The mixture A₂B₂ in a three-dimensional trap, with Coulomb forces

Two bosons A of mass 1 and two bosons B of mass 3 move in ℝ³, each with p²/2m + ½mx² (ħ = ω = 1). A pair at distance r has V = 2.25/r for AA, V = 2.25/r for AB and V = 2.25/r for BB. E is the ground-state energy.

Bounds, including those on the pairs' levels, are rounded outwards (lower ones down, upper ones up). The gap and its percentage come from the printed numbers.

The total mass is 2 + 6 = 8. Post's identity makes H − 3/2 a sum of pair terms ½wp² + ½kr² + V, with k = mm′/8 and w = (m + m′)²/(8mm′). Bazley's projection certifies their levels.
pair | number | k | w | √(wk) | first order | level ≥
AA | 1 | 1/8 | 1/2 | 0.2500 | 0.3750 + 1.7952 | 1.5119
AB | 4 | 3/8 | 2/3 | 0.5000 | 0.7500 + 2.1987 | 2.3124
BB | 1 | 9/8 | 1/2 | 0.7500 | 1.1250 + 3.1094 | 3.3630
So E ≥ 1.5 + 1.5119 + 4 × 2.3124 + 3.3630 = 15.6245.

The internal kinetic energy of A₂ and B₂ can be reshared, since any normalized mix of pᵢ − P/N, pⱼ − P′/N′ and two species' relative momentum is conjugate to r, with P and P′ their total momenta. A share s from N bosons of total mass M gives like pairs w = 4s/M, and n unlike pairs √w = Σ√(s(N − 1)²/Mn) + √((M + M′)²/8MM′n). A gives 0.24 (was 1/4) to AA and 0.76 (was 3/4) to AB; B gives 0.25 (was 1/4) to AB and 0.75 (was 3/4) to BB (0.54 s to optimize).
pair | w, rounded down | √(wk) | first order | level ≥
AA | 0.24 × 2 ≥ 0.48000 | 0.2449 | 0.3674 + 1.8137 | 1.5072
AB | [√(0.76 × 1/8) + √(0.25 × 1/24) + √(1/6)]² ≥ 0.66999 | 0.50124 | 0.7519 + 2.1960 | 2.3136
BB | 0.75 × 2/3 ≥ 0.50000 | 0.7500 | 1.1250 + 3.1094 | 3.3630
Now E ≥ 1.5 + 1.5072 + 4 × 2.3136 + 3.3630 = 15.6246.

From above take exp(−½Σar²), with a = 0.014 for AA, 0.17 for AB and 0.49 for BB. A pair has ⟨r²⟩ = (3/2)R and ⟨1/r⟩ = 2/√(πR), where R is its resistance in a network of conductances a. Modes within A have stiffness 2 × 0.014 + 2 × 0.17 = 0.368 and within B have stiffness 2 × 0.17 + 2 × 0.49 = 1.32. Energies are rounded up.
pair | R | (3/4)a(1/m + 1/m′) | (3/4)kR | ⟨V⟩ | all such pairs
AA | 2/0.368 ≈ 5.435 | 0.0210 | 0.5096 | 1.0891 | 1.6197
AB | (1/2)/0.368 + (1/2)/1.32 + 1/0.6800 ≈ 3.208 | 0.1700 | 0.9023 | 1.4175 | 9.9592
BB | 2/1.32 ≈ 1.5152 | 0.2450 | 1.2785 | 2.0626 | 3.5861
With the centre of mass, E ≤ 16.6650.

So 15.6246 ≤ E ≤ 16.6650. The gap 1.0404 is 12% of the trial state's Σ|⟨V⟩| = 8.82, and resharing gained little. Gaussians of the unrounded widths overshoot the reshared levels by totals of 0.1578 for AA, 0.6513 for AB and 0.2256 for BB, leaving 0.0057 for the trial state's extra kinetic energy and rounding.

Scaling every V gives:
V for AB | A's share to AB | Post | reshared | upper
0.45/r | 0.79 | 8.473 | 8.473 | 8.558
9/r | 0.75 | 32.861 | 32.861 | 37.571